The two lowest ¹Pᵉ levels of charges −1, −1, +3/2 with masses 1, 1, ∞, by a spectral homotopy

Particles 1, 2 and 3 have charges −1, −1, +3/2 and masses 1, 1, ∞, and move in continuous space. The first two are identical, with spin ½. With ħ = 1,
H = p₁²/2 + p₂²/2 − 1.5/r₁ − 1.5/r₂ + 1/r₁₂,
where r₁ and r₂ are measured from particle 3.
The ¹Pᵉ sector has L = 1, even parity and symmetry in the positions of 1 and 2. It has no s orbitals, so its continuum starts at E∞ = −0.28125, the 2p energy of the pair (1, 3). Enclose its lowest levels E₁ ≤ E₂, relative to the binding energies Bₖ = E∞ − Eₖ, taking the bound on E₃ from a homotopy.

Bounds and the final ranges are rounded outwards (lower ends down, upper ends up), but Ritz values along the path to the nearest. Gaps, shortfalls and margins come from the printed numbers, unless stated otherwise.

The start. Dropping 1/r₁₂ leaves the hydrogenic H(0), whose lowest ¹Pᵉ levels are at least −0.40625 (2p3p), −0.35157 (2p4p), −0.32625 (2p5p), −0.31250 (2p6p), −0.30421 (2p7p), −0.29883 (2p8p), −0.29514 (2p9p), −0.29250 (2p10p), −0.29055 (2p11p) and −0.28907 (2p12p).

The homotopy. H(t) = H(0) + t × 1/r₁₂ increases with t, so a lower bound on a level holds for all later t. Each step picks a t at which level j is still under the known bound ρ on level j + 1, and bounds level j by Temple's inequality, Eⱼ ≥ ⟨H⟩ − σ²/(ρ − ⟨H⟩), for a function of 107 terms with variance σ². It starts from H(0)'s level 10, and rounds each bound down:
t | known | ⟨H(t)⟩ | σ² | new
0.13 | E₁₀ ≥ −0.28907 | −0.289090 | 3.39e-10 | E₉ ≥ −0.28911
0.26 | E₉ ≥ −0.28911 | −0.289133 | 8.83e-10 | E₈ ≥ −0.28918
0.39 | E₈ ≥ −0.28918 | −0.289198 | 1.21e-9 | E₇ ≥ −0.28927
0.52 | E₇ ≥ −0.28927 | −0.289300 | 1.19e-9 | E₆ ≥ −0.28934
0.655 | E₆ ≥ −0.28934 | −0.289373 | 8.86e-10 | E₅ ≥ −0.2894
0.795 | E₅ ≥ −0.2894 | −0.289412 | 5.80e-10 | E₄ ≥ −0.28947
0.935 | E₄ ≥ −0.28947 | −0.289539 | 6.10e-10 | E₃ ≥ −0.28955
So the index falls from 10 to 3, and that level's Ritz value at t = 1 is −0.28793.

The lowest Ritz values along the path, in the homotopy's space of 107 terms:
t | E₁ | E₂ | E₃ | E₄ | E₅
0 | −0.40625 | −0.35156 | −0.32625 | −0.31250 | −0.30421
0.25 | −0.37704 | −0.33342 | −0.31412 | −0.30387 | −0.29776
0.5 | −0.35035 | −0.31745 | −0.30363 | −0.29647 | −0.29227
0.75 | −0.32639 | −0.30377 | −0.29485 | −0.29037 | −0.28779
1 | −0.30560 | −0.29266 | −0.28793 | −0.28565 | −0.28436

Temple and Lehmann. Take the bound on E₃ as ρ = −0.28955. No level lies between E₂ and ρ, so (H − E₂)(H + 0.28955) ≥ 0. Any ψ with ⟨H⟩ < −0.28955 and variance σ² then gives E₂ ≥ ⟨H⟩ − σ²/(−0.28955 − ⟨H⟩). Temple's bound uses the second Rayleigh–Ritz function, and Lehmann's the function that maximizes the right-hand side, among
ψ = AP(Ω) exp(−0.75r₁ − 0.21r₂) + AP(Ω − 2) exp(−0.87r₁ − 0.87r₂) + (1 ↔ 2),
where wⱼ = xⱼ + iyⱼ, A = w₁z₂ − z₁w₂, and each P(n) is any polynomial of degree n in r₁, r₂, r₁₂ (absent for n < 0). For φ = A exp(−0.75r₁ − 0.21r₂), with θᵢ the angle at particle i,
Hφ/φ ≈ −0.3033 − 1.08/r₂ + 1/r₁₂,
[H, r₁₂]φ/φ ≈ −4/r₁₂ + 0.75 cos θ₁ + 0.21 cos θ₂,
so a factor 1 + 0.25r₁₂ cancels φ's pole at r₁₂ = 0. In ψ the exchange term adds a node there, which changes that factor to 1 + (1/6)r₁₂. The table gives the Ritz upper bound, that function's variance, the two lower bounds, and the gap from Lehmann to Ritz.
Ω | terms | Ritz | σ² | Temple | Lehmann | gap/B₂ | seconds
1 | 4 | −0.278 | 0.00191 | – | – | – | 0.02
2 | 10 | −0.2920 | 3.50e-5 | −0.307 | −0.2982 | 0.54 | 0.02
3 | 21 | −0.29257 | 9.57e-6 | −0.2958 | −0.29294 | 0.032 | 0.07
4 | 38 | −0.292652 | 1.142e-6 | −0.29303 | −0.292686 | 0.0030 | 0.2
5 | 63 | −0.2926579 | 8.51e-8 | −0.292686 | −0.2926603 | 2.1e-4 | 0.3
6 | 97 | −0.29265819 | 5.17e-9 | −0.2926599 | −0.29265843 | 2.1e-5 | 0.6
7 | 142 | −0.292658209 | 2.49e-10 | −0.292658290 | −0.292658229 | 1.8e-6 | 1
Up to Ω = 1 the Ritz value exceeds −0.28955, so no lower bound is given. Interval arithmetic certifies −0.292658229 ≤ E₂ ≤ −0.292658209, and the upper bound gives the scale B₂ ≈ 0.01141.

A certificate of 9 terms:
ψ = (r₂ + 0.81r₁₂ − 0.1r₁r₂ − 0.049r₂r₁₂ + 0.1r₁r₁₂ + 0.0052r₁r₂² − 0.0053r₁r₂r₁₂ − 0.00019r₂⁴) A exp(−0.75r₁ − 0.21r₂) + (−0.66r₂r₁₂) A exp(−0.87r₁ − 0.87r₂) + (1 ↔ 2)
has ⟨H⟩ ≈ −0.292592 and σ² ≈ 2.35e-6. Subtracting 2.35e-6/0.003042 gives E₂ ≥ −0.29337, which is 0.062 B₂ short of the upper bound. Refitting without each term in turn, with unrounded coefficients, multiplies the shortfall by 12, 5.0, 2.1, 3.9, 2.0, 1.6, 1.6, 21, 1.5.

Uncertified moments of three trial functions for E₂, where a cusp is the mean logarithmic slope of ψ/A at contact:
function | Ritz, Ω = 2 | Lehmann, Ω = 2 | Ritz, Ω = 7
⟨r₁⟩ = ⟨r₂⟩ | 14.68 | 14.33 | 17.44
⟨r₁₂⟩ | 26.37 | 25.68 | 31.82
⟨1/r₁₂⟩ | 0.04737 | 0.04972 | 0.03879
cusp in r₁ (Kato's value: −0.75) | −0.7563 | −0.7518 | −0.7500

Level 1. The lower bound on E₂, rounded down, now serves as ρ = −0.2927, with
ψ = AP(Ω) exp(−0.75r₁ − 0.28r₂) + AP(Ω − 2) exp(−0.87r₁ − 0.87r₂) + (1 ↔ 2). Its first term has Hφ/φ ≈ −0.32045 − 0.94/r₂ + 1/r₁₂.
Ω | terms | Ritz | σ² | Temple | Lehmann | gap/B₁ | seconds
0 | 1 | −0.2954 | 0.00173 | −0.94 | −0.94 | 26 | 0.01
1 | 4 | −0.30543 | 3.41e-5 | −0.3082 | −0.3074 | 0.081 | 0.02
2 | 10 | −0.305585 | 2.27e-6 | −0.30577 | −0.305661 | 0.0031 | 0.03
3 | 21 | −0.305595 | 4.04e-7 | −0.305627 | −0.305609 | 5.7e-4 | 0.07
4 | 38 | −0.3055959 | 2.91e-8 | −0.3055982 | −0.3055976 | 7.0e-5 | 0.1
6 | 97 | −0.3055959506 | 3.42e-10 | −0.305595978 | −0.305595970 | 8.0e-7 | 0.6
So −0.305595970 ≤ E₁ ≤ −0.3055959506, and the upper bound gives the scale B₁ ≈ 0.02435.

A certificate of 8 terms:
ψ = (r₂ + 0.98r₁ + 0.77r₁₂ + 0.098r₂² − 0.27r₁r₂ + 0.15r₁r₁₂ − 0.0086r₁₂² + 0.0035r₁r₂²) A exp(−0.75r₁ − 0.28r₂) + (1 ↔ 2)
has ⟨H⟩ ≈ −0.3055862 and σ² ≈ 7.94e-7. Subtracting 7.94e-7/0.0128862 gives E₁ ≥ −0.305648, which is 0.0021 B₁ short of the upper bound. Refitted without each term in turn, the shortfall grows by factors of 23, 5.8, 23, 38, 13, 28, 2.2, 2.7.

Where the slack in E₁ is. By quadrature, each range of the larger distance holds these shares of the Ritz function's probability and variance:
max(r₁, r₂) | probability at Ω = 4 | σ² at Ω = 2 | σ² at Ω = 4
below 1 | < 0.1% | 0.1% | 0.1%
1 to 4 | 0.1% | 35.0% | 24.4%
4 to 20 | 85.7% | 53.7% | 68.8%
20 to 40 | 14.2% | 11.0% | 6.1%
above 40 | < 0.1% | 0.2% | 0.6%

What the starting level buys:
start at t = 0 | steps in t | E₃ ≥ | margin over E₂'s upper bound, in B₂
E₃ ≥ −0.32625 | none | −0.32625 | too low
E₄ ≥ −0.3125 | 0.285 | −0.31268 | too low
E₅ ≥ −0.30421 | 0.235, 0.48 | −0.30457 | too low
E₆ ≥ −0.29883 | 0.205, 0.41, 0.62 | −0.29922 | too low
E₇ ≥ −0.29514 | 0.18, 0.355, 0.54, 0.725 | −0.29566 | too low
E₈ ≥ −0.2925 | 0.155, 0.315, 0.475, 0.64, 0.81 | −0.29303 | too low
E₉ ≥ −0.29055 | 0.14, 0.285, 0.425, 0.57, 0.72, 0.875 | −0.29116 | 0.13
E₁₀ ≥ −0.28907 | 0.13, 0.26, 0.39, 0.52, 0.655, 0.795, 0.935 | −0.28955 | 0.27
For comparison, Bazley's method, which replaces 1/r₁₂ by the inverse of the matrix of r₁₂ on 10 hydrogenic states, gives E₃ ≥ −0.28803, a margin of 0.41 B₂.

What follows. Far out, the outer particle feels −0.5/r, so B = 0.125/ν² defines an effective quantum number ν. The last 2 columns show how far each lower bound falls short of the best upper one, divided by that level's scale.
k | Bₖ | ν | H(0) | Lehmann
1 | 0.0243459506 to 0.0243459700 | 2.265 to 2.266 | 4.1 | 8.0e-7
2 | 0.011408209 to 0.011408229 | 3.310 to 3.311 | 5.2 | 1.8e-6